Rabi model: bounds on ⟨σz⟩

A doublet (σz = ±1, σ₊ = σ₋† = |↑⟩⟨↓|) couples to an untruncated oscillator a. In units of a's quantum,
H = a†a + 2.5σz + 0.8(a + a†)(σ₊ + σ₋).
Enclose ⟨σz⟩ in the lowest of the states that H connects to |0,↑⟩ (no quanta).

Bounds are rounded outwards (lower ones down, upper ones up), and pivots are rounded down. Widths come from the printed numbers.

aσ₋ annihilates |0,↑⟩, and a†σ₋ and a†σ₊ alternately generate |0,↑⟩, |1,↓⟩, |2,↑⟩, |3,↓⟩, |4,↑⟩, …. In this chain d(n) = ⟨n|H|n⟩ and β(n) = ⟨n−1|H|n⟩², counting sites from 0.
|2j,↑⟩: d(2j) = 2j + 2.5, β(2j) = 0.64(2j).
|2j+1,↓⟩: d(2j+1) = (2j+1) − 2.5 = 2j − 1.5, β(2j+1) = 0.64(2j+1).
Thus d = 2.5, −1.5, 4.5, 0.5, 6.5, 2.5, 8.5, 4.5, … and β = 0, 0.64, 1.28, 1.92, 2.56, 3.2, 3.84, 4.48, ….

The lowest state is a trial state for H + εσz, whose lowest level therefore obeys E(ε) ≤ E(0) + ε⟨σz⟩. So E(0) is needed from above, and E(±ε) from below. The state ψ = (18, −100, 21, −14, 3, −1) has Σψ² = 10971 and Σdψ² = 810 − 15000 + 1984.5 + 98 + 58.5 + 2.5 = −12046.5, and the links subtract 2(1800√0.64 + 2100√1.28 + 294√1.92 + 42√2.56 + 3√3.2) ≥ 8591.6, so ⟨H⟩ ≤ (−12046.5 − 8591.6)/10971 ≤ −1.8811. Its own value of σz, (324 − 10000 + 441 − 196 + 9 − 1)/10971 ≈ −0.859, is no bound.

For ε = 0.05, d(2j) = 2j + 2.55 and d(2j+1) = 2j − 1.55. For any weight q > 0, a link can lower the energy by at most qψ(n)² + (β/q)ψ(n−1)², by a completed square. So H ≥ diag R, with R(n) = d(n) − q(n) − β(n+1)/q(n+1) and q(0) = 0. The weights q(2j) = 0.8(2j) and q(2j+1) = 0.5(2j+1) give
R(2j) = 2j + 2.55 − 0.8(2j) − 1.28 = 0.4j + 1.27,
R(2j+1) = 2j − 1.55 − 0.5(2j+1) − 0.8 = j − 2.85.
Beyond site 5, R(n) ≥ R(7) = 0.15 ≥ x = −1.9245, so there the pivots of H − x, eliminated inwards by p(n) = d(n) − x − β(n+1)/p(n+1), are at least q(n). From q(6) = 4.8, rounding down:
p(5): 4.3745 − 3.84/4.8 → 3.5745
p(4): 8.4745 − 3.2/3.5745 → 7.5792
p(3): 2.3745 − 2.56/7.5792 → 2.0367
p(2): 6.4745 − 1.92/2.0367 → 5.5317
p(1): 0.3745 − 1.28/5.5317 → 0.1431
p(0): 4.4745 − 0.64/0.1431 → 0.0021
All are positive, so E(0.05) ≥ −1.9245.

For ε = −0.05, d(2j) = 2j + 2.45 and d(2j+1) = 2j − 1.45. The same q gives R(2j) = 0.4j + 1.17 and R(2j+1) = j − 2.75. Beyond site 5, R(n) ≥ R(7) = 0.25 ≥ x = −1.8387, and from q(6) = 4.8:
p(5): 4.3887 − 3.84/4.8 → 3.5887
p(4): 8.2887 − 3.2/3.5887 → 7.397
p(3): 2.3887 − 2.56/7.397 → 2.0426
p(2): 6.2887 − 1.92/2.0426 → 5.3487
p(1): 0.3887 − 1.28/5.3487 → 0.1493
p(0): 4.2887 − 0.64/0.1493 → 0.002
So E(−0.05) ≥ −1.8387.

Hence ⟨σz⟩ ≥ (−1.9245 + 1.8811)/0.05 = −0.868 and ⟨σz⟩ ≤ (−1.8811 + 1.8387)/0.05 = −0.848. With more digits in the energies:
last site kept | ε | lower | upper | width/range of σz
2 | ±0.1 | −1.33 | −0.37 | 0.48
2 | ±0.01 | −5.56 | 3.86 | 4.7
2 | ±0.001 | −47.9 | 46.2 | 47
5 | ±0.1 | −0.865 | −0.852 | 0.0065
5 | ±0.01 | −0.873 | −0.845 | 0.014
5 | ±0.001 | −1.00 | −0.72 | 0.14
10 | ±0.1 | −0.8636 | −0.8538 | 0.0049
10 | ±0.01 | −0.85934 | −0.85835 | 5.0e-4
10 | ±0.001 | −0.858895 | −0.858796 | 5.0e-5

The curvature −E″(0) ≈ 0.097 adds about 0.097|ε| to the width at small ε, while errors in the energies are divided by |ε|. From the row with last site 10 and ε = ±0.001, −0.858895 ≤ ⟨σz⟩ ≤ −0.858796.